Temple's bound for Li₂He₂H₃¹²⁺ as an evenly spaced chain

Nuclei 1–7, of charges 2, 1, 3, 1, 3, 1, 2, are fixed on the z axis at 0, 0.6, 1.2, 1.8, 2.4, 3 and 3.6. An electron in ℝ³, at distances r₁, …, r₇ from them, has H = −½Δ − 2/r₁ − 1/r₂ − 3/r₃ − 1/r₄ − 3/r₅ − 1/r₆ − 2/r₇ in atomic units. We enclose its ground energy E from a trial function's mean ⟨H⟩ and variance σ².

Bounds are rounded outwards (lower ones down, upper ones up), and gaps come from the printed numbers. Each basis's ⟨H⟩ and Eckart's numerator are rounded up, and ρ and Eckart's denominator down.

The point group D∞h makes the sites within {1,7}, {2,6} and {3,5} equivalent. The distances, which the sums use unrounded, are
site | to 1 | to 2 | to 3 | to 4 | to 5 | to 6 | to 7 | others' charge/distance, summed | ⟨H⟩ in its 1s orbital
1 | 0 | 0.6 | 1.2 | 1.8 | 2.4 | 3 | 3.6 | 6.86 | −8.46
2 | 0.6 | 0 | 0.6 | 1.2 | 1.8 | 2.4 | 3 | 11.9 | −8.09
3 | 1.2 | 0.6 | 0 | 0.6 | 1.2 | 1.8 | 2.4 | 8.89 | −13.1
4 | 1.8 | 1.2 | 0.6 | 0 | 0.6 | 1.2 | 1.8 | 13.9 | −9.07

The ground state has no node, so the group leaves it unchanged, and all trial functions below are invariant too. If ρ is at most the next level of that symmetry, then ⟨(H−E)(H−ρ)⟩ ≥ 0, so E ≥ ⟨H⟩ − σ²/(ρ − ⟨H⟩) once ⟨H⟩ < ρ. Birman–Schwinger with N Sturmian shells on each of the 7 sites and a bounded tail certifies these floors under the first three such levels:
N | lowest | second | third | time
2 | −20.6 | −16.5 | −14.3 | 20 ms
4 | −15.2 | −11.0 | −9.31 | 20 ms
6 | −14.3 | −9.88 | −7.86 | 30 ms
8 | −14.0 | −9.60 | −7.36 | 40 ms
12 | −13.9 | −9.50 | −7.12 | 90 ms
20 | −13.84 | −9.478 | −7.053 | 0.9 s
So take ρ = −9.48.

As a first trial function u, add up
−e^(−1.2rᵢ²) + 2e^(−10rᵢ²) for i = 2,6;
3e^(−1.2rᵢ²) + 10e^(−10rᵢ²) for i = 3,5;
5e^(−10r₄²).
With T = −½Δ and V = T − H, normalized u has ⟨T⟩ = 4.76, ⟨V⟩ = 18.17, ‖Tu‖² = 80.4, 2⟨Tu,Vu⟩ = 268.4 and ⟨V²⟩ = 401.4. So ⟨H⟩ is in [−13.41, −13.40] and σ² = ‖Hu‖² − ⟨H⟩² ≈ 80.4 − 268.4 + 401.4 − 179.8, from unrounded integrals, is at most 33.7, which gives E ≥ −13.41 − 33.7/3.92 ≥ −22.1.

Now give each site Gaussians with exponents 0.25×2.5ʲ, j = 0–31 for s, 1–10 for p, 1–6 for d and 2–4 for f, and keep their combinations of that symmetry; the interval integrals take 17 s. Temple uses the Ritz vector, and Lehmann's bound is Temple's maximized over the basis, which grows in j or in angular momentum, whichever gives the smaller σ². The split is the percentage of σ² within 0.04 of a site, from 0.04 to 0.4, and beyond 0.4 (uncertified).
basis | size | ⟨H⟩ | σ² ≤ | split | Temple | Lehmann | its gap/(−E)
s, j≤3 | 16 | −13.47 | 23.3 | 42/52/6 | −19.4 | −17.4 | 28%
s, j≤6 | 28 | −13.81 | 14.3 | 88/12/<1 | −17.2 | −16.0 | 16%
s, j≤10 | 44 | −13.821 | 2.88 | 95/5/<1 | −14.49 | −14.41 | 4.3%
s, j≤15 | 64 | −13.8216 | 0.435 | 69/28/3 | −13.922 | −13.908 | 0.62%
s, j≤20 | 84 | −13.8216 | 0.172 | 20/72/8 | −13.862 | −13.850 | 0.21%
sp, j≤20 | 114 | −13.8237 | 0.0764 | 42/51/7 | −13.842 | −13.840 | 0.12%
spd, j≤20 | 138 | −13.82438 | 0.0295 | 99/1/<1 | −13.8312 | −13.8311 | 0.049%
spd, j≤25 | 158 | −13.824387 | 0.00333 | 90/6/4 | −13.82516 | −13.82513 | 0.0054%
spd, j≤31 | 182 | −13.824387 | 0.000567 | 41/38/21 | −13.82452 | −13.82451 | 0.00089%
spdf, j≤31 | 191 | −13.824387 | 0.000532 | 42/36/22 | −13.82451 | −13.82450 | 0.00082%
In the last row Temple's bound is 0.000532/4.34 ≈ 0.00012 under ⟨H⟩, and beats the Sturmian floor −13.84.

Raising the top exponent from 2.3×10⁷ to 2.2×10⁹ divides σ² by 8.9 and lifts Temple's bound by 0.0060, while the unrounded ⟨H⟩ moves by less than 10⁻⁹. A missing cusp costs variance in proportion to (charge × ψ)² at the site. The best ψ has |ψ| = 0.093 at {1,7}, |ψ| = 0.40 at {2,6}, |ψ| = 2.1 at {3,5} and |ψ| = 1.1 at {4}, which, counting every site, predicts shares of <1%, <1%, 98% and 1%; within 0.04 of the sites, the row spd, j≤20 has <1%, <1%, 98% and 2%.

Leaving out some of the 191 functions moves the two unrounded bounds as follows:
left out | ⟨H⟩ rises by | Lehmann falls by
j>10 | 4.4×10⁻⁵ | 0.55
exponents up to 0.625 | 5.6×10⁻⁵ | 0.00017
p | 0.00027 | 0.0028
d | 0.00050 | 0.0063
f | 8.9×10⁻⁸ | 3.9×10⁻⁶
those on {1,7} | 0.00028 | 0.00017
those on {2,6} | 0.0017 | 0.0025
those on {3,5} | 0.26 | 2.9
those on {4} | 0.0062 | 0.0098

The second level's floor from N = 2, −16.5, is under E itself and can't serve as ρ. With ρ = −11 from N = 4, Temple's last gap would be 0.00019 in place of 0.00012. Ignoring symmetry, ρ couldn't exceed the first excited level, about −12.61 (uncertified), which would widen the gap at least 3.5-fold. Lehmann's method with two levels under ρ = −7.06 gives E ≥ −13.82446. Its floor for the second level of this symmetry, with the second Ritz value, puts that level in [−9.472345, −9.472249], which is [4.35204, 4.35222] above E. By Eckart's inequality, at most (⟨H⟩ − E)/(ρ − E) ≤ 7.3×10⁻⁵/4.34 ≤ 1.7×10⁻⁵ of the last Ritz vector's squared norm lies outside the true state. Altogether −13.82446 ≤ E ≤ −13.824387.